Raising a lower bound with T1 and T2 operators, a few at a time: 7 electrons in 7 orbitals of the radical cation of dimethylamine with its C1–N–C3–H8 dihedral at 90°

C₂H₇N⁺, the radical cation of dimethylamine (SMILES CNC, with its heavy atoms numbered from the left), turned about its N–C3 bond so that the dihedral C1–N–C3–H8 is 90° (from 123°). Bond lengths in Å: C1–N, N–C3 1.40; C3–H10 1.09. We keep 7 electrons in 7 localized ROHF/cc-pVDZ orbitals of the doublet, and freeze the other 18. Filled in the mean field: 1 = σ(C1–N), 2 = σ(N–C3), 3 = σ(C3–H10). Half filled: 4 = p(N). Empty: 5 = σ*(C1–N), 6 = σ*(N–C3), 7 = σ*(C3–H10).

Let a_p and b_p remove an up and a down electron from orbital p, and E_pq = a_p†a_q + b_p†b_q. Then H = Σ h_pq E_pq + ½ Σ (pq|rs) (E_pq E_rs − δ_qr E_ps) is defined by these rounded integrals, with h_pq = h_qp and (pq|rs) = (qp|rs) = (rs|pq). Any others are set to zero. That can drop small repulsion integrals, apart from their mean field, which we add to h. With that and the rounding, this H is only a model of the active space. Energies are in millihartree.
h11 = −3979, h22 = −4294, h33 = −3166, h44 = −3466, h55 = −2612, h66 = −3048, h77 = −2251, h12 = −203, h13 = 56, h15 = 499, h16 = −59, h17 = 1, h23 = −133, h25 = −11, h26 = −281, h27 = −26, h34 = 108, h35 = −7, h36 = 148, h37 = −274, h47 = −48, h56 = 52, h57 = −35, h67 = 67
(11|11) = 803, (11|22) = 494, (11|33) = 240, (11|44) = 559, (11|55) = 684, (11|66) = 443, (11|77) = 237, (22|22) = 803, (22|33) = 404, (22|44) = 560, (22|55) = 443, (22|66) = 684, (22|77) = 398, (33|33) = 699, (33|44) = 289, (33|55) = 224, (33|66) = 456, (33|77) = 635, (44|44) = 613, (44|55) = 494, (44|66) = 494, (44|77) = 281, (55|55) = 666, (55|66) = 399, (55|77) = 220, (66|66) = 666, (66|77) = 450, (77|77) = 634
(12|12) = 21, (14|14) = 47, (15|15) = 161, (16|16) = 20, (23|23) = 14, (24|24) = 48, (25|25) = 20, (26|26) = 161, (27|27) = 12, (34|34) = 10, (36|36) = 27, (37|37) = 151, (45|45) = 25, (46|46) = 25, (56|56) = 16, (67|67) = 25
(11|12) = 20, (11|15) = −77, (11|16) = −15, (11|17) = 23, (11|25) = −28, (11|26) = 125, (11|27) = −10, (11|34) = −33, (11|35) = 14, (11|36) = −20, (11|37) = 34, (11|47) = 22, (22|12) = 20, (22|13) = −13, (22|15) = −126, (22|16) = 28, (22|23) = 13, (22|25) = 15, (22|26) = 77, (22|34) = −25, (22|36) = −38, (22|37) = 90, (22|47) = 16, (22|67) = −15, (33|15) = −36, (33|16) = 20, (33|17) = −12, (33|23) = 16, (33|25) = 15, (33|26) = −81, (33|27) = 23, (33|34) = 42, (33|35) = −20, (33|36) = −10, (33|47) = −14, (33|67) = −13, (44|12) = 18, (44|15) = −131, (44|26) = 131, (44|34) = −35, (44|36) = −23, (44|37) = 38, (44|47) = 23, (44|56) = 17, (44|67) = −10, (55|16) = −14, (55|17) = 19, (55|25) = −22, (55|26) = 110, (55|34) = −28, (55|35) = 15, (55|36) = −17, (55|37) = 30, (55|47) = 19, (66|13) = −10, (66|15) = −110, (66|16) = 22, (66|23) = 10, (66|25) = 14, (66|34) = −10, (66|36) = −24, (66|37) = 110, (66|47) = 15, (77|15) = −34, (77|16) = 20, (77|17) = −11, (77|25) = 12, (77|26) = −84, (77|27) = 17, (77|34) = 38, (77|35) = −19, (77|37) = −11, (77|47) = −16
(12|15) = −14, (12|16) = 16, (12|25) = −16, (12|26) = 14, (12|56) = −14, (14|24) = 26, (14|45) = −31, (14|46) = 14, (15|26) = −55, (15|34) = 10, (15|56) = −12, (16|25) = −11, (16|56) = −15, (23|27) = 11, (23|36) = −15, (23|67) = −14, (24|45) = −14, (24|46) = 31, (25|56) = 15, (26|34) = −20, (26|37) = −36, (26|56) = 12, (27|36) = −13, (27|67) = −16, (36|67) = 22, (37|47) = 18

E₀ is the lowest energy of this finite-basis H for 7 electrons with total spin 1/2. ⟨H⟩ is linear in the moments γ_pq = ⟨E_pq⟩ and Γ(pq|rs) = ⟨E_pq E_rs⟩ − δ_qr γ_ps, the spin-free one- and two-electron reduced density matrices (RDMs). As H is real, we can take the state to be real, with γ_pq = γ_qp and Γ(pq|rs) = Γ(rs|pq) = Γ(qp|sr). Minimizing ⟨H⟩ over all values of the moments that meet a chosen set of necessary conditions is a semidefinite program, and gives a lower bound (the variational 2-RDM method, or bootstrap).

Our operators are the excitations E_pq, the triplet excitations M_pq = √6 b_p†a_q, the singlet pairs S_pq = b_q a_p + b_p a_q, the triplet pairs T_pq = √6 a_q a_p, the hole pairs S† and T†, and c_p = √2 a_p and c†. The square roots only clear fractions. Averaging a state over all directions of its spin leaves γ and Γ unchanged, so we always do so, for trial states too. Then γ and Γ determine the averages of our operators' products, through ⟨a_p†a_q⟩ = γ_pq/2, ⟨a_p†b_r†b_s a_q⟩ = [2Γ(pq|rs) + Γ(ps|rq)]/6 and ⟨a_p†a_r†a_s a_q⟩ = [Γ(pq|rs) − Γ(ps|rq)]/6, and the same with a and b exchanged.

The N-representability conditions that we impose are:
- Sum rules, two for the number of electrons and one for the total spin: Σ γ_pp = 7, Σ_r Γ(pq|rr) = 6γ_pq and Σ Γ(pq|qp) = −12.
- The square O†O has ⟨O†O⟩ ≥ 0 for every real combination O of the operators in a chosen basis, so that their moment matrix ⟨A†B⟩ is positive semidefinite. It has a block for each type of operator, and the constant 1 counts as type E. Complete blocks give the P (S, T), Q (S†, T†) and G (E, M) conditions.

For a cubic operator O, the three-body terms cancel in the anticommutator {O†, O} = O†O + OO†, which we take as its square. So ⟨{O†, O}⟩ ≥ 0 is one more condition on the same moments (Erdahl). Cubic operators in the basis get blocks of their own, with entries ⟨{A†, B}⟩. The blocks Ec and Ma hold the products E_pq c_r (spin 1/2) and M_pq a_r (spin 3/2), and if complete they give the T2 condition. Sc and Ta hold S_pq c_r (spin 1/2) and T_pq a_r (spin 3/2), and give T1. Not all are independent, as S_pq c_r + S_qr c_p + S_rp c_q = 0. As in the T2′ condition, block Ec can also take linear operators L′ and L″, through ⟨(O + L′)†(O + L′) + (O + L″)(O + L″)†⟩ ≥ 0. We still write this as ⟨{O†, O}⟩, counting L′ and L″ among O's terms and marking them, as in c1′ and c1″.

This H is small enough to diagonalize, so we do that first. To make a trial state, we take the main kets of the exact lowest state, and optimize and round their amplitudes. This trial state, which we don't normalize, gives an upper bound. In its kets, pq creates the singlet pair a_p†b_q† + a_q†b_p†, pp creates a_p†b_p†, and a lone p creates a_p†.
ψ = 1000|11 22 33 4⟩ − 87|11 22 77 4⟩ − 72|11 33 66 4⟩ − 72|22 33 55 4⟩ + 34|11 33 46 2⟩ − 33|22 33 45 1⟩ + 21|15 26 33 4⟩ + 13|11 22 77 3⟩ + 13|11 26 33 4⟩ − 11|11 22 66 4⟩ − 11|11 26 44 3⟩ − 11|15 22 33 4⟩ − 9|11 23 67 4⟩ + 8|22 33 46 1⟩ + 7|11 26 37 4⟩ − 7|11 33 45 2⟩ − 7|11 33 55 4⟩ + 7|11 66 77 4⟩ + 7|16 25 33 4⟩ − 7|22 33 66 4⟩ + 6|22 55 77 4⟩ + 6|33 55 66 4⟩ + 5|11 22 44 3⟩ − 5|11 23 77 4⟩ − 5|12 33 66 4⟩ + 5|15 22 44 3⟩ − 4|11 23 66 4⟩ − 4|11 33 77 4⟩ − 4|12 33 55 4⟩ − 3|11 22 44 7⟩ − 3|11 22 46 3⟩ − 2|11 22 37 4⟩ − 2|11 22 57 4⟩ + 2|11 24 33 5⟩ − 2|11 46 77 2⟩ − 2|14 33 66 5⟩ − 2|15 26 77 4⟩ + 2|22 45 77 1⟩ + 2|24 33 55 6⟩ + |11 37 66 4⟩ + |13 22 77 4⟩ + |23 55 67 4⟩ + |24 33 55 1⟩ − |24 33 66 1⟩ + |26 44 55 3⟩
Its energy is U ≈ −16892.520, and its correlation energy, counted from its first ket, is 47. The orbitals hold 1.99, 1.99, 1.98, 1.00, 0.01, 0.02 and 0.02 electrons, each rounded separately. By the gap we mean U minus the lower bound, and by a gain or loss a rise or fall of the lower bound. We also use E₀ to judge our progress and decide when to stop.

We start with every linear and quadratic operator in the basis. The bound is then −16900.80.

At each step we look for single operators or small groups that would rule out the current minimizer, and shortlist them, mainly by cheap estimates that use ψ. We try each candidate by solving again, and keep the one that raises the bound most per operator. Those that we show or work through are picked afterwards: the winner, and a sample that favours large gains and violations. Choices are made before rounding, and ties or very near ties are broken arbitrarily. Gains, losses and computed bounds follow from the rounded gaps, so a very small gain or loss shows as zero. Moments, matrix entries, weights and other diagnostics are each rounded from unrounded values, so they can disagree in the last digits, or show as zero when small. Numbers are computed in floating point unless they are called proved. Proved bounds are rounded outwards, and the windows between them come from the printed numbers, as do percentages. By the minimizer we mean the optimal moments, taken near their analytic centre if they aren't unique.

The dual solution is a certificate: it writes ⟨H⟩ as the bound plus nonnegative terms, such as weighted squares. A term's slack is its value in ψ, so the slacks add up to the gap and show where the bound, or ψ, falls short. In a tight certificate, an operator's square can therefore have a large weight only if the operator nearly annihilates ψ. A certificate's split into squares isn't unique, so squares that we quote in different places can come from different splits.

Step 1. The gap is 8.28. We try 30 candidates, and show 7.
Slack in each block or other part of the certificate, leaving out any that rounds to zero: E 3.2, M 2.9, S 0.4, S† 1.4, T 0.3, T† 0.1.
Terms with most slack, taking at most one from each block: the square of M15 − M26 − 0.34 M16 + 0.32 M25 + … with weight 87 has 0.9; the square of E22 + 0.97 E66 − 0.46 E26 − 1.8 + … with weight 128 has 0.6.
The off-diagonal moments that lower the minimizer's energy most, relative to ψ, are γ34 = −0.018 (−0.006 in ψ; coefficient 216 in ⟨H⟩, counting every term with this moment), Γ(15|15) = −0.157 (−0.143 in ψ; coefficient 161 in ⟨H⟩), Γ(15|26) = 0.089 (0.069 in ψ; coefficient −110 in ⟨H⟩) and Γ(24|46) = −0.086 (−0.051 in ψ; coefficient 62 in ⟨H⟩).
Gains from some candidates: E43c7 → 0.01; E61c5 → 0.09; M44a6 and M62a6 → 0.51; S25c1 → 0.10; S34c7 → 0.02; T24a6 → 0.06; T36a7 → 0.03.
A larger group can help where its members can't. So when progress is slow, we may also add many of a block's operators at once, and repeatedly drop those that the certificate needs least. Of the groups along the way that are small enough for one step (never over 14) and keep over 15% of the gain that the pruning starts with, we take the one that gains most per operator. Blocks that are hardly violated or lack fewer than four operators are left out. A dash means that the operators added gain too little to be worth pruning, or that pruning left no such group. In blocks Ec, Ma and Sc the pruning starts from only 64 of the missing operators.
block | lowest eigenvalue if complete | missing operators | gain from all | group left by pruning | its gain | per operator
Ec | −0.030 | 357 | 7.96 | E11c5, E11c6, E16c1, E22c5, E25c2, E33c6, E36c3, E41c5, E42c6, E43c7, E46c2, E46c6, c5″ | 0.24 | 0.018
Ma | −0.028 | 147 | 4.30 | M44a6, M62a6 | 0.51 | 0.26
Sc | −0.032 | 147 | 6.23 | S11c4, S14c5, S22c4, S24c6, S34c7, S45c1, S46c2, S47c3, S55c4, S56c4, S66c4 | 2.00 | 0.18
Ta | −0.010 | 35 | 0.73 | T14a5, T14a6, T24a5, T24a6, T34a7 | 0.38 | 0.076
We keep M44a6 and M62a6.

In tables, O combines the new operators, and perhaps some already in the basis, so that its square has a negative average at the minimizer.

Step 2. The gap is 7.77. We try 30 candidates, and show 8.
The minimizer has γ55 = 0.0160 (0.0137 in ψ) and Γ(11|55) = 0.0012 (0.0036 in ψ). For A = T14a5,
⟨{A†, A}⟩ = 6 − 3γ11 − 3γ44 − 3γ55 + Γ(11|44) + Γ(11|55) − Γ(14|41) − Γ(15|51) + Γ(44|55) − Γ(45|54) = −0.0021
So O = A has ⟨{O†, O}⟩ = −0.0021, against 0.00091 in ψ.
Adding T14a5 gains 0.02.
Other candidates:
add | O | ⟨{O†, O}⟩ | in ψ | gain
E43c7 | E43c7 | −0.0053 | 0.0021 | 0.01
E61c5 | E61c5 | −0.0052 | 0.0029 | 0.13
M11a2, M51a6, M52a5 | M11a2 + 0.9 M52a5 − 0.5 M51a6 | −0.010 | 0.010 | 0.48
M32a3 | M62a6 − 0.9 M32a3 − 0.05 M44a6 | −0.0050 | 0.0058 | 0.03
M73a6 | M62a6 + 0.2 M73a6 − 0.05 M44a6 | −0.0037 | 0.0055 | 0.25
S16c5 | S16c5 | −0.0027 | 0.0021 | 0.03
S34c7 | S34c7 | −0.0071 | 0.0011 | 0.01
We keep M73a6, which takes two electrons from σ(C3–H10) and σ*(N–C3) and puts one into σ*(C3–H10). Since M73a6 takes an electron from the nearly empty σ*(N–C3), and its adjoint takes an electron from the nearly empty σ*(C3–H10), both nearly annihilate ψ, and its square averages to only 0.087 there. The new certificate has M73a6 in the square of M62a6 + 0.15 M73a6 − 0.05 M44a6, with weight 96, and its cross terms with M73a6 supply −30 of the coefficient −72 of Γ(26|73) in ⟨H⟩.

Step 3. The gap is 7.52. We try 48 candidates, and show 7.
Gains from some candidates: E41c6, E45c2 and E46c2 → 0.07; E61c5 → 0.13; M11a2 → 0.16; M52a5 → 0.16; S14c5, S24c5 and S46c1 → 0.14; S34c7 → 0.01; S66c2 and S77c2 → 0.26.
We again add many operators at once and prune them. In blocks Ec, Ma and Sc the pruning starts from only 64 of the missing operators.
block | lowest eigenvalue if complete | missing operators | gain from all | group left by pruning | its gain | per operator
Ec | −0.030 | 357 | 7.20 | E11c6, E16c1 | 0.08 | 0.040
Ma | −0.027 | 144 | 3.54 | M11a2, M44a5, M51a5, M61a5 | 0.86 | 0.22
Sc | −0.032 | 147 | 5.48 | S11c4, S14c5, S16c5, S22c4, S24c6, S34c7, S45c1, S46c2, S47c3, S55c4, S56c4, S66c4 | 1.51 | 0.13
Ta | −0.010 | 35 | 0.66 | T14a5, T14a6, T24a5, T24a6, T34a7 | 0.32 | 0.064
We keep M11a2, M44a5, M51a5 and M61a5.

Step 4. The gap is 6.66. We try 48 candidates, and show 4.
Gains from some candidates: M21a2 → 0.10; M32a3 → 0.01; S44c2 → 0.09; S66c2 → 0.14.
We again add many operators at once and prune them. In blocks Ec, Ma and Sc the pruning starts from only 64 of the missing operators.
block | lowest eigenvalue if complete | missing operators | gain from all | group left by pruning | its gain | per operator
Ec | −0.027 | 357 | 6.34 | – | – | –
Ma | −0.021 | 140 | 2.68 | M11a5, M21a5, M22a6, M41a4, M42a4 | 0.50 | 0.10
Sc | −0.029 | 147 | 4.64 | S11c4, S14c5, S22c4, S24c1, S24c6, S34c7, S36c2, S44c2, S45c1, S46c2, S47c3, S55c4, S66c4 | 1.02 | 0.078
Ta | −0.0084 | 35 | 0.41 | T14a5, T14a6, T15a6, T24a5, T24a6, T26a7, T34a7, T36a7 | 0.18 | 0.023
We keep S66c2, which takes three electrons from σ(N–C3) and σ*(N–C3).

Step 5. The gap is 6.52. We try 31 candidates, and show 7.
The minimizer has Γ(55|55) = 0.0135 (0.0105 in ψ) and Γ(55|66) = 0.006 (0.002 in ψ). For A = M51a5, B = M11a2, C = M61a6 and D = M44a5,
⟨{A†, A}⟩ = 3γ55 − Γ(11|55) − 2Γ(15|51) − 3Γ(55|55) = 0.0072
⟨{A†, B}⟩ = −Γ(12|55) − 2Γ(15|52) = 0.0010, ⟨{B†, B}⟩ = 3γ11 − 3Γ(11|11) − Γ(11|22) − 2Γ(12|21) = 0.0027
⟨{A†, C}⟩ = −Γ(55|66) − 2Γ(56|65) = −0.0045, ⟨{B†, C}⟩ = −Γ(12|66) − 2Γ(16|62) = 0.0033, ⟨{C†, C}⟩ = 3γ66 − Γ(11|66) − 2Γ(16|61) − 3Γ(66|66) = 0.015
⟨{A†, D}⟩ = −2Γ(14|45) − Γ(15|44) = −0.140, ⟨{B†, D}⟩ = 0, ⟨{C†, D}⟩ = 0, ⟨{D†, D}⟩ = 3γ44 − 3Γ(44|44) − Γ(44|55) − 2Γ(45|54) = 2.99
So O = A − 0.5B + 0.4C + 0.05D has ⟨{O†, O}⟩ = −0.0022, against 0.0067 in ψ.
Adding M61a6 gains 0.03.
Other candidates:
add | O | ⟨{O†, O}⟩ | in ψ | gain
M32a3 | M32a3 − 0.7 M62a6 + 0.04 M44a6 | −0.0024 | 0.0041 | 0.02
M51a6 | M51a5 − 0.9 M11a2 + 0.2 M51a6 + 0.05 M44a5 | −0.0036 | 0.0083 | 0.10
S33c2 | S66c2 + 0.03 S33c2 | −0.0050 | 0.0049 | 0.23
S34c7 | S34c7 | −0.0058 | 0.0011 | 0.01
S44c2 | S44c2 | −0.011 | 0.0016 | 0.06
S77c2 | S66c2 − 0.2 S77c2 | −0.0051 | 0.0037 | 0.19
We keep S33c2, which takes three electrons from σ(N–C3) and σ(C3–H10). To see why S66c2 and S33c2 go together, note that S66c2|11 22 66 4⟩ = S33c2|11 22 33 4⟩. These kets have amplitudes −11 and 1000 in ψ, so they cancel in S66c2 + 0.011 S33c2. Its square averages to 0.0021 in ψ, against 0.0030 for S66c2 alone. The new certificate has S33c2 in the square of S66c2 + 0.02 S33c2, with weight 62, and its cross terms with S33c2 supply 10 of the coefficient 27 of Γ(36|36) in ⟨H⟩.

Step 6. The gap is 6.29. We try 48 candidates, and show 13.
(a) The minimizer has Γ(55|55) = 0.0135 (0.0105 in ψ) and Γ(24|45) = 0.05 (0.01 in ψ; coefficient −28 in ⟨H⟩). For A = M51a5, B = M52a5, C = M11a2 and D = M44a5,
⟨{A†, A}⟩ = 3γ55 − Γ(11|55) − 2Γ(15|51) − 3Γ(55|55) = 0.0072
⟨{A†, B}⟩ = −Γ(12|55) − 2Γ(15|52) = 0.0010, ⟨{B†, B}⟩ = 3γ55 − Γ(22|55) − 2Γ(25|52) − 3Γ(55|55) = 0.0136
⟨{A†, C}⟩ = −Γ(12|55) − 2Γ(15|52) = 0.0010, ⟨{B†, C}⟩ = Γ(11|55) + 2Γ(15|51) = 0.0020, ⟨{C†, C}⟩ = 3γ11 − 3Γ(11|11) − Γ(11|22) − 2Γ(12|21) = 0.003
⟨{A†, D}⟩ = −2Γ(14|45) − Γ(15|44) = −0.140, ⟨{B†, D}⟩ = −2Γ(24|45) − Γ(25|44) = −0.115, ⟨{C†, D}⟩ = 0, ⟨{D†, D}⟩ = 3γ44 − 3Γ(44|44) − Γ(44|55) − 2Γ(45|54) = 2.99
So O = A + 0.5B − 0.4C + 0.06D has ⟨{O†, O}⟩ = −0.0025, against 0.0071 in ψ.
Adding M52a5 gains 0.15.
(b) The minimizer has γ66 = 0.0183 (0.0150 in ψ). For A = S37c6 and B = S66c2,
⟨{A†, A}⟩ = 4 − 2γ33 − 2γ66 − 2γ77 + Γ(33|66) + 2Γ(33|77) + 2Γ(37|73) + Γ(66|77) = 0.0019
⟨{A†, B}⟩ = −2Γ(23|67) − 2Γ(27|63) = −0.0039, ⟨{B†, B}⟩ = 8 − 4γ22 − 8γ66 + 4Γ(22|66) + 4Γ(66|66) = 0.0030
So O = A + 0.9B has ⟨{O†, O}⟩ = −0.0027, against 0.0026 in ψ.
Adding S37c6 gains 0.02.
(c) The minimizer has Γ(25|52) = −0.0152 (−0.0133 in ψ; coefficient 20 in ⟨H⟩). For A = E25c1,
⟨{A†, A}⟩ = 2γ22 − Γ(11|22) + Γ(11|55) + 2Γ(25|52) = −0.0040
So O = A has ⟨{O†, O}⟩ = −0.0040, against 0.0027 in ψ.
Adding E25c1 gains 0.05.
Gains from other candidates: M11a6, M12a5 and M55a6 → 0.10; M51a6 → 0.10; M52a6 → 0.03; M61a6 → 0.03; M74a7 → 0.00; S14c5, S24c5 and S46c1 → 0.14; S25c6 → 0.07; S36c7 → 0.06; S44c2 → 0.03; T15a6 → 0.02.
We keep M52a5, which takes two electrons from σ(N–C3) and σ*(C1–N) and puts one into σ*(C1–N). The new certificate has M52a5 in the square of M51a5 − 0.74 M11a2 − 0.53 M61a5 + 0.4 M52a5 + 0.08 M44a5 + …, with weight 54, and its cross terms with M52a5 supply −6.7 of the coefficient −28 of Γ(24|45) in ⟨H⟩.

Step 7. The gap is 6.14. We try 48 candidates, and show 12.
(a) The minimizer has Γ(55|66) = 0.005 (0.002 in ψ) and Γ(15|61) = 0.0024 (0.0006 in ψ; coefficient 0 in ⟨H⟩). For A = M52a6, B = M11a2, C = M52a5 and D = M44a6,
⟨{A†, A}⟩ = 3γ55 − 2Γ(22|55) + Γ(22|66) − Γ(25|52) − Γ(26|62) − 2Γ(55|66) − Γ(56|65) = 0.0082
⟨{A†, B}⟩ = Γ(11|56) + 2Γ(15|61) = 0.00244, ⟨{B†, B}⟩ = 3γ11 − 3Γ(11|11) − Γ(11|22) − 2Γ(12|21) = 0.0034
⟨{A†, C}⟩ = Γ(22|56) − Γ(25|62) − 3Γ(55|56) = −0.00710, ⟨{B†, C}⟩ = Γ(11|55) + 2Γ(15|51) = 0.00187, ⟨{C†, C}⟩ = 3γ55 − Γ(22|55) − 2Γ(25|52) − 3Γ(55|55) = 0.0141
⟨{A†, D}⟩ = −2Γ(24|45) − Γ(25|44) = −0.085, ⟨{B†, D}⟩ = 0, ⟨{C†, D}⟩ = 0, ⟨{D†, D}⟩ = 3γ44 − 3Γ(44|44) − Γ(44|66) − 2Γ(46|64) = 2.99
So O = A − 0.9B + 0.6C + 0.03D has ⟨{O†, O}⟩ = −0.0013, against 0.012 in ψ.
Adding M52a6 gains 0.06.
(b) The minimizer has γ66 = 0.0181 (0.0150 in ψ). For A = S66c2, B = S15c6 and C = S33c2,
⟨{A†, A}⟩ = 8 − 4γ22 − 8γ66 + 4Γ(22|66) + 4Γ(66|66) = 0.0030
⟨{A†, B}⟩ = −2Γ(12|56) − 2Γ(16|52) = −0.0047, ⟨{B†, B}⟩ = 4 − 2γ11 − 2γ55 − 2γ66 + 2Γ(11|55) + Γ(11|66) + 2Γ(15|51) + Γ(55|66) = 0.003
⟨{A†, C}⟩ = 4Γ(36|36) = −0.15, ⟨{B†, C}⟩ = 0, ⟨{C†, C}⟩ = 8 − 4γ22 − 8γ33 + 4Γ(22|33) + 4Γ(33|33) = 7.88
So O = A + 0.7B + 0.02C has ⟨{O†, O}⟩ = −0.0050, against 0.0024 in ψ.
Adding S15c6 gains 0.16.
Gains from other candidates: E41c5, E45c1 and E45c5 → 0.04; M22a3 and M32a3 → 0.03; M22a3, M32a3 and M33a4 → 0.03; M51a6 → 0.06; M74a7 → 0.02; S14c6, S45c2 and S46c2 → 0.08; S24c5, S45c1 and S46c1 → 0.10; S34c6, S44c2 and S44c3 → 0.04; S56c2 → 0.02; T34a7 → 0.03.
We keep S15c6, which takes three electrons from σ(C1–N), σ*(C1–N) and σ*(N–C3). Since S15c6 takes an electron from the nearly empty σ*(C1–N), and its adjoint puts an electron into the nearly full σ(C1–N), both nearly annihilate ψ, and its square averages to only 0.0054 there. The new certificate has S15c6 in the square of S66c2 + 0.45 S15c6 + …, with weight 70.

Step 8. The gap is 5.98. We try 48 candidates, and show 8.
Terms with most slack: the square of M62a6 + 0.63 M51a5 − 0.53 M61a5 − 0.42 M11a2 + … with weight 69 has 0.7; the square of E55 + 0.99 E11 − 0.51 E65 − 0.46 + … with weight 189 has 0.6; the square of S24† + 0.91 S14† + 0.12 S26† − 0.11 S23† + … with weight 35 has 0.45.
(a) The minimizer has Γ(47|74) = −0.002 (−0.008 in ψ; coefficient 0 in ⟨H⟩) and γ77 = 0.0174 (0.0162 in ψ). For A = T34a7,
⟨{A†, A}⟩ = 6 − 3γ33 − 3γ44 − 3γ77 + Γ(33|44) + Γ(33|77) − Γ(34|43) − Γ(37|73) + Γ(44|77) − Γ(47|74) = −0.0041
So O = A has ⟨{O†, O}⟩ = −0.0041, against 0.0010 in ψ.
Adding T34a7 gains 0.02.
(b) The minimizer has Γ(55|66) = 0.007 (0.002 in ψ) and Γ(55|56) = 0.0013 (0.0002 in ψ; coefficient 0 in ⟨H⟩). For A = M11a2, B = M61a5, C = M51a5 and D = M51a6,
⟨{A†, A}⟩ = 3γ11 − 3Γ(11|11) − Γ(11|22) − 2Γ(12|21) = 0.0019
⟨{A†, B}⟩ = −Γ(12|56) − 2Γ(16|52) = −0.0007, ⟨{B†, B}⟩ = 3γ66 + Γ(11|55) − 2Γ(11|66) − Γ(15|51) − Γ(16|61) − 2Γ(55|66) − Γ(56|65) = 0.0052
⟨{A†, C}⟩ = −Γ(12|55) − 2Γ(15|52) = 0.0009, ⟨{B†, C}⟩ = 3γ56 − 2Γ(11|56) − Γ(15|61) − 3Γ(55|56) = −0.0056, ⟨{C†, C}⟩ = 3γ55 − Γ(11|55) − 2Γ(15|51) − 3Γ(55|55) = 0.0089
⟨{A†, D}⟩ = −Γ(12|65) − 2Γ(15|62) = 0.0128, ⟨{B†, D}⟩ = −3Γ(56|56) = −0.0100, ⟨{C†, D}⟩ = Γ(11|56) − Γ(15|61) − 3Γ(55|56) = −0.007, ⟨{D†, D}⟩ = 3γ55 − 2Γ(11|55) + Γ(11|66) − Γ(15|51) − Γ(16|61) − 2Γ(55|66) − Γ(56|65) = 0.079
So O = A − 0.9B − 0.7C − 0.3D has ⟨{O†, O}⟩ = −0.0055, against 0.012 in ψ.
Adding M51a6 gains 0.14.
Gains from other candidates: M21a2 → 0.12; M74a7 → 0.02; S25c6 → 0.10; S37c6 → 0.01; S55c2 → 0.10; S66c4 → 0.02.
We keep M51a6, which takes two electrons from σ(C1–N) and σ*(N–C3) and puts one into σ*(C1–N). The new certificate has M51a6 in the square of M11a2 − 0.76 M61a5 + 0.57 M52a5 − 0.45 M51a6 + …, with weight 25.

Step 9. The gap is 5.84. We try 48 candidates, and show 9.
Slack by part: E 2.3, M 0.8, S 0.3, S† 0.9, T 0.1, Ma 1.3, Sc 0.1.
Off the diagonal, the energy is lowered most by Γ(15|22) = 0.033 (0.020 in ψ; coefficient −252 in ⟨H⟩), γ34 = −0.021 (−0.006 in ψ; coefficient 216 in ⟨H⟩), Γ(15|15) = −0.157 (−0.143 in ψ; coefficient 161 in ⟨H⟩) and Γ(15|44) = 0.017 (0.010 in ψ; coefficient −262 in ⟨H⟩).
add | O | ⟨{O†, O}⟩ | in ψ | gain
E41c1, E41c5, E45c5 | E41c5 + 0.05 E41c1 − 0.05 E45c5 | −0.0060 | 0.0021 | 0.08
M21a2 | M51a5 − 0.7 M11a2 − 0.5 M21a2 + 0.2 M51a6 + 0.05 M44a5 | −0.0034 | 0.010 | 0.12
M22a3, M32a3 | M32a3 + 0.6 M22a3 | −0.0039 | 0.0055 | 0.03
M62a5 | M51a5 − 0.9 M11a2 + 0.2 M51a6 + 0.2 M62a6 + 0.1 M62a5 + 0.04 M44a5 | −0.00054 | 0.0074 | 0.02
M74a7 | M74a7 | −0.017 | 0.0024 | 0.02
S24c6, S45c2, S46c2 | S46c2 − 0.8 S24c6 + 0.7 S45c2 | −0.012 | 0.030 | 0.05
S25c6 | S25c6 + 0.5 S15c6 + 0.5 S66c2 | −0.0070 | 0.0039 | 0.14
S34c7 | S34c7 | −0.0025 | 0.0011 | 0.00
T34a7 | T34a7 | −0.0059 | 0.0010 | 0.04
We keep S25c6, which takes three electrons from σ(N–C3), σ*(C1–N) and σ*(N–C3). The new certificate has S25c6 in the square of S66c2 + 0.76 S15c6 + 0.38 S25c6 + …, with weight 60, and its cross terms with S25c6 supply −69 of the coefficient −406 of γ12 in ⟨H⟩.

Step 10. The gap is 5.70. We try 48 candidates, and show 13.
(a) The minimizer has Γ(47|74) = 0.001 (−0.008 in ψ; coefficient 0 in ⟨H⟩) and Γ(44|77) = 0.0176 (0.0159 in ψ). For A = M43a7,
⟨{A†, A}⟩ = 3γ44 − 2Γ(33|44) + Γ(33|77) − Γ(34|43) − Γ(37|73) − 2Γ(44|77) − Γ(47|74) = −0.0040
So O = A has ⟨{O†, O}⟩ = −0.0040, against 0.0025 in ψ.
Adding M43a7 gains 0.01.
(b) The minimizer has Γ(47|74) = 0.001 (−0.008 in ψ; coefficient 0 in ⟨H⟩). For A = M74a7,
⟨{A†, A}⟩ = 3γ77 − Γ(44|77) − 2Γ(47|74) − 3Γ(77|77) = −0.018
So O = A has ⟨{O†, O}⟩ = −0.018, against 0.0024 in ψ.
Adding M74a7 gains 0.03.
(c) The minimizer has γ55 = 0.0166 (0.0137 in ψ) and γ66 = 0.0182 (0.0150 in ψ). For A = S15c6 and B = S55c2,
⟨{A†, A}⟩ = 4 − 2γ11 − 2γ55 − 2γ66 + 2Γ(11|55) + Γ(11|66) + 2Γ(15|51) + Γ(55|66) = 0.0041
⟨{A†, B}⟩ = 2Γ(15|62) = −0.0243, ⟨{B†, B}⟩ = 8 − 4γ22 − 8γ55 + 4Γ(22|55) + 4Γ(55|55) = 0.098
So O = A + 0.2B has ⟨{O†, O}⟩ = −0.0017, against 0.0010 in ψ.
Adding S55c2 gains 0.12.
Gains from other candidates: E25c1 → 0.02; M52a6 → 0.08; M55a6 → 0.02; M62a5 → 0.02; S16c5 → 0.03; S24c6 → 0.01; S34c7 → 0.00; S55c1 → 0.04; S56c1 → 0.03; T34a7 → 0.05.
We keep S55c2, which takes three electrons from σ(N–C3) and σ*(C1–N).

Step 11. The gap is 5.58. We try 48 candidates, and show 11.
(a) The minimizer has Γ(47|74) = 0.002 (−0.008 in ψ; coefficient 0 in ⟨H⟩). For A = M74a7,
⟨{A†, A}⟩ = 3γ77 − Γ(44|77) − 2Γ(47|74) − 3Γ(77|77) = −0.019
So O = A has ⟨{O†, O}⟩ = −0.019, against 0.0024 in ψ.
Adding M74a7 gains 0.04.
(b) The minimizer has γ55 = 0.0166 (0.0137 in ψ) and γ66 = 0.0182 (0.0150 in ψ). For A = S15c6, B = S16c5 and C = S55c2,
⟨{A†, A}⟩ = 4 − 2γ11 − 2γ55 − 2γ66 + 2Γ(11|55) + Γ(11|66) + 2Γ(15|51) + Γ(55|66) = 0.0057
⟨{A†, B}⟩ = −2 + γ11 + γ55 + γ66 − Γ(11|55) − Γ(11|66) − Γ(15|51) − Γ(16|61) + Γ(56|65) = −0.0019, ⟨{B†, B}⟩ = 4 − 2γ11 − 2γ55 − 2γ66 + Γ(11|55) + 2Γ(11|66) + 2Γ(16|61) + Γ(55|66) = 0.0022
⟨{A†, C}⟩ = 2Γ(15|62) = −0.0237, ⟨{B†, C}⟩ = −2Γ(12|65) − 2Γ(15|62) = −0.0010, ⟨{C†, C}⟩ = 8 − 4γ22 − 8γ55 + 4Γ(22|55) + 4Γ(55|55) = 0.101
So O = A + 0.6B + 0.2C has ⟨{O†, O}⟩ = −0.0015, against 0.00041 in ψ.
Adding S16c5 gains 0.12.
Gains from other candidates: E41c1 and E41c5 → 0.06; M43a7 and M73a7 → 0.05; M51a2 → 0.04; M62a5 → 0.03; S14c5, S16c4 and S25c4 → 0.05; S44c2 → 0.01; S55c6 → 0.11; S56c1 → 0.12; T34a7 → 0.06.
We keep S16c5, which takes three electrons from σ(C1–N), σ*(C1–N) and σ*(N–C3).

Steps 12 to 14, showing only what we keep:
step | gap | add | O | ⟨{O†, O}⟩ | in ψ | gain
12 | 5.46 | S55c1 | S55c1 + 0.9 S16c5 − 0.5 S25c6 | −0.0046 | 0.0026 | 0.21
13 | 5.25 | T34a7 | T34a7 | −0.010 | 0.0010 | 0.11
14 | 5.14 | S66c1 | S66c2 − 0.6 S55c1 − 0.5 S16c5 + 0.2 S66c1 − 0.14 S55c2 + 0.02 S33c2 | −0.0013 | 0.0054 | 0.09

With 18 operators added, the bound is −16897.57 and the gap is 5.05. We stop here, after trying two more steps and undoing them, because they gain little per operator. The first one's best candidate, S11c2, would gain only 0.07. Adding many operators at once and pruning them gives no better small group.

Gains from completing one block: Ma → 1.55; Sc → 3.06; Ta → 0.34.
Completing every cubic block would leave a gap of 0.305.

To see which of the first 13 choices still matter, we take each out of the final basis in turn:
operators | gain when added | loss if removed now
M44a6, M62a6 | 0.51 | 1.94
M73a6 | 0.25 | 0.35
M11a2, M44a5, M51a5, M61a5 | 0.86 | 1.40
S66c2 | 0.14 | 0.86
S33c2 | 0.23 | 0.33
M52a5 | 0.15 | 0.32
S15c6 | 0.16 | 0.27
M51a6 | 0.14 | 0.00
S25c6 | 0.14 | 0.23
S55c2 | 0.12 | 0.22
S16c5 | 0.12 | 0.41
S55c1 | 0.21 | 0.32
T34a7 | 0.11 | 0.12

Call an orbital full if it holds over 1.5 electrons in ψ, empty if under 0.5, and otherwise half-full. This is what the bound loses when a whole class of operators is taken out of the basis, leaving aside the constant and any linear operators:
block | takes electrons from | puts them into | operators | loss
Ma | full, full | full | 1 | 0.02
Ma | empty, half-full | half-full | 2 | 1.90
Ma | empty, full | empty | 6 | 2.84
Sc | empty, empty, full | – | 7 | 1.41
Sc | full, full, full | – | 1 | 0.33
Ta | empty, full, half-full | – | 1 | 0.12

The sum-of-squares certificate for the conditions that we chose, rounded to rational numbers and verified in exact arithmetic, proves E₀ ≥ −16897.57. These are some of its main squares:
weight | operator | slack
516 | E26 − 0.34 E77 − 0.34 E33 + 0.87 + … | 0.3
414 | E37 + 0.12 E66 + 0.1 E22 − 0.13 + … | 0.1
266 | E33 + 0.97 E77 + 0.32 E66 − 2.25 + … | 0.4
138 | M62a6 + 0.55 M51a5 − 0.54 M61a5 + 0.22 M52a5 + … | 1.0
78 | S16c5 + 0.79 S15c6 + 0.7 S55c1 − 0.43 S66c2 + … | 0.1
41 | M51a5 − 0.38 M11a2 + 0.23 M52a5 − 0.23 M61a5 + … | 0.2
The sum E33 + E77 counts the electrons in σ(C3–H10) and σ*(C3–H10) together, and that number fluctuates much less than its parts: its variance is 0.0011 in ψ, against 0.032 for E33 alone.

With the trial state, we have proved −16897.57 ≤ E₀ ≤ −16892.52, a window of 5.05, or 11% of ψ's correlation energy. Our earlier diagonalization gave E₀ ≈ −16892.70, so the lower bound is off by 4.87 and the upper by 0.18.